Anticommutation bounds for the Kitaev model on a ring of 5 with one edge capped

With Pauli matrices X, Y, Z on 6 sites, H is the sum of
−XᵢXⱼ on i–j = 1–2, 3–4
−2YᵢYⱼ on i–j = 1–5, 2–6
−ZᵢZⱼ on i–j = 1–6, 2–3, 4–5
Bound its lowest eigenvalue E₀.

Bounds are rounded outwards (lower ones down, upper ones up). Percentages come from the printed bounds.

The 7 terms alone give E₀ ≥ −5×1 − 2×2 = −9. If strings P anticommute in pairs, (Σ cP)² = Σ c². Split H into such groups, and add up their minima:
  −X₁X₂ − 2Y₂Y₆ − Z₁Z₆ ≥ −√6
  −X₃X₄ − Z₂Z₃ ≥ −√2
  −2Y₁Y₅ − Z₄Z₅ ≥ −√5
So E₀ ≥ −√6 − √2 − √5 ≥ −6.100.

Halving some terms between two groups does better:
  −0.5X₁X₂ − 2Y₁Y₅ − Z₁Z₆ ≥ −√5.25
  −0.5X₁X₂ − 2Y₂Y₆ − Z₂Z₃ ≥ −√5.25
  −X₃X₄ − Z₄Z₅ ≥ −√2
So E₀ ≥ −2×√5.25 − √2 ≥ −5.997.

From above, take a stabilizer state with X₃X₄ = Y₁Y₅ = Y₂Y₆ = +1. The other 4 terms average 0, as each anticommutes with one of these (X₁X₂ with Y₁Y₅, Z₁Z₆ with Y₁Y₅, Z₂Z₃ with X₃X₄, Z₄Z₅ with X₃X₄). So E₀ ≤ −2×2 − 1 = −5.

Diagonalization certifies −5.70035 ≤ E₀ ≤ −5.70034. Relative to that upper bound, the groups are 5.2% off and the stabilizer state 12%. A moment bound minimizes ⟨H⟩ requiring only ⟨O†O⟩ ≥ 0, for O in the span of 1 and:
  the 18 single Paulis (7 moments after symmetry): no gain over −9
  the 7 terms, knowing only which anticommute (Lovász): E₀ ≥ −5.956, 4.5% off
  the terms, with their true products (18 moments): E₀ ≥ −5.956, 4.5% off
  + all strings on a site or bond (33 moments): E₀ ≥ −5.956, 4.5% off
  + products of touching terms (40 moments): E₀ ≥ −5.70035, <0.001% off
  + products of any two terms (50 moments): E₀ ≥ −5.70035, <0.001% off

Uncertified means of each type of term:
term | Lovász | last relaxation | a ground state
XX | 0.541 | 0.537 | 0.537
YY | 0.840 | 0.848 | 0.848
ZZ | 0.505 | 0.411 | 0.411